Zero-point energy of ²⁷Al¹⁴N⁺ from local energies

The ⁴Σ⁻ state of ²⁷Al¹⁴N⁺, not rotating and with electron spin ignored, is modelled in cm⁻¹ on the whole line by

H = −17.57 d²/dx² + V, V = 1579y² + 190y³ + 30y⁴, y = 1 − e⁻ˣ < 1.

Here x = 3.1(r − 2.057) for a bond length r in Å, and the reduced mass 9.2187 u gives the kinetic coefficient K = 17.57. V was fitted to B3LYP/def2-TZVPP energies from 1.89 to 2.41 Å (rms error 0.6 cm⁻¹ about its unrounded minimum) and made to keep a single well outside that range; the rounded numbers define H.

Enclose the lowest eigenvalue E₀, and test the spectroscopic formulas for ²⁷Al¹⁴N⁺ against it. All claims are about this model, not about experiment.

Bounds, including any figure marked "at least", are rounded outwards (lower ones down, upper ones up). Slacks and percentages come from the printed numbers.

Expanding, V = 1579(x² − 0.8797x³ + 0.4218x⁴ + …). Perturbation theory then gives levels Y₀₀ + ωₑ(v + ½) − ωₑxₑ(v + ½)², with ωₑ = 2√(17.57·1579) = 333.12478, ωₑxₑ = 14.37499 and Dunham's constant Y₀₀ = −0.19474.

A Morse curve D(y − η)² has levels (2v + 1)√(KD)(1 − η) − K(v + ½)². With D = 1289.9 and η = −0.0145, V minus that curve is about −0.2712 − 37.41y + 289.1y² + 190y³ + 30y⁴, which is at least −1.44 (lowest at y = 0.061). So

E₀ ≥ √(17.57·1289.9)·1.0145 − 17.57/4 − 1.44 ≥ 146.8.

For A = d/dx + W(y), H = K A†A + U with U = V − KW² + K(1 − y)dW/dy, so E₀ ≥ min U. A linear W repeats the Morse comparison. A term wy² in W would cancel the 190y³ at w ≈ 0.572, and keeps U bounded below for |w| < √(30/17.57) = 1.31. Take

W = −0.43965 + 9.454y + 0.569y²,
U ≈ 162.711 − 0.05443y − 2.578y² + 0.9705y³ + 24.31y⁴.

U has minima 162.642 at y = −0.241 and 162.641 at y = 0.221, so E₀ ≥ 162.64. That removes 99% of the Morse bound's slack. It is still 0.14 under the best upper bound below, 162.775342. In an uncertified grid solution the discarded K⟨A†A⟩ accounts for 0.00042 cm⁻¹, and the rest is the mean of U above the bound.

From above, take φ = exp(−9.05x − 9.46e⁻ˣ). Integrating by parts, 18.92⟨yⁿ⁺¹⟩ = (0.82 − n)⟨yⁿ⟩ + n⟨yⁿ⁻¹⟩, so ⟨y⟩ = 0.04334, ⟨y²⟩ = 0.0524418, ⟨y³⟩ = 0.001311 and ⟨y⁴⟩ = 0.008164. The kinetic energy is 17.57·9.05/2, and

E₀ ≤ ⟨H⟩ ≈ 79.5043 + 82.8056 + 0.2490 + 0.2449, at most 162.804.

The local energy Hφ/φ ≈ 163.26 − 29.92y + 6.633y² + 190y³ + 30y⁴ has variance σ² = 30.183. Also V ≥ 1310(y + 0.04)² − 12, which puts E₁ above 421.8. Temple's inequality, E₀ ≥ ⟨H⟩ − σ²/(E₁ − ⟨H⟩), then lowers ⟨H⟩ by 30.183/(421.8 − 162.804) ≈ 0.1165, to E₀ ≥ 162.687.

Now multiply φ by a polynomial F(y). Any positive ψ gives Barta's bound E₀ ≥ min Hψ/ψ, which is the factorization with W = −ψ′/ψ; a linear program chooses F for it. Temple's bound uses the F of lowest energy (Ritz's). Each slack is the distance below 162.775342, relative to the anharmonic shift |E₀ − ωₑ/2| = 3.79.

degree ≤ | Barta | slack | Temple | slack | Ritz (upper) | time
0 | −4637.3 | 127000% | 162.687 | 2.3% | 162.804 | 200 ms
2 | −258.1 | 11100% | 162.710 | 1.7% | 162.802 | 300 ms
4 | 161.7 | 28% | 162.7708 | 0.12% | 162.77618 | 400 ms
6 | 162.64 | 3.6% | 162.77514 | 0.0053% | 162.775364 | 600 ms
8 | 162.758 | 0.46% | 162.775329 | 0.00034% | 162.775342 | 1.1 s

Barta's certificate for degree ≤ 6 is F = 1 + 0.0306y + 0.0197y² − 0.1779y³ − 0.154y⁴ − 0.09y⁵. Its local energy dips to 162.675 at y = −0.546, 162.642 at y = −0.081 and 162.642 at y = 0.283, while φ has an rms width of 0.22 in y. Sturm's theorem shows that neither F nor (H − 162.64)(Fφ)/φ has a root with y ≤ 1.

Barta's bound passes Temple's for φ alone at degree 8. For ²⁷Al¹⁴N⁺ the best enclosure is 162.775329 ≤ E₀ ≤ 162.775342 cm⁻¹. Hence ωₑ/2 = 166.56 is too high by at least 3.7, ωₑ/2 − ωₑxₑ/4 = 162.969 is too high by at least 0.19 and ωₑ/2 − ωₑxₑ/4 + Y₀₀ = 162.77390 is too low by at least 0.0014.

Gaps and ratios use the printed bounds unless stated. Intermediate decimals and uncertified values are each rounded from full precision. The final lower bound is the table's at degree 8, and the worked certificates are lower rungs.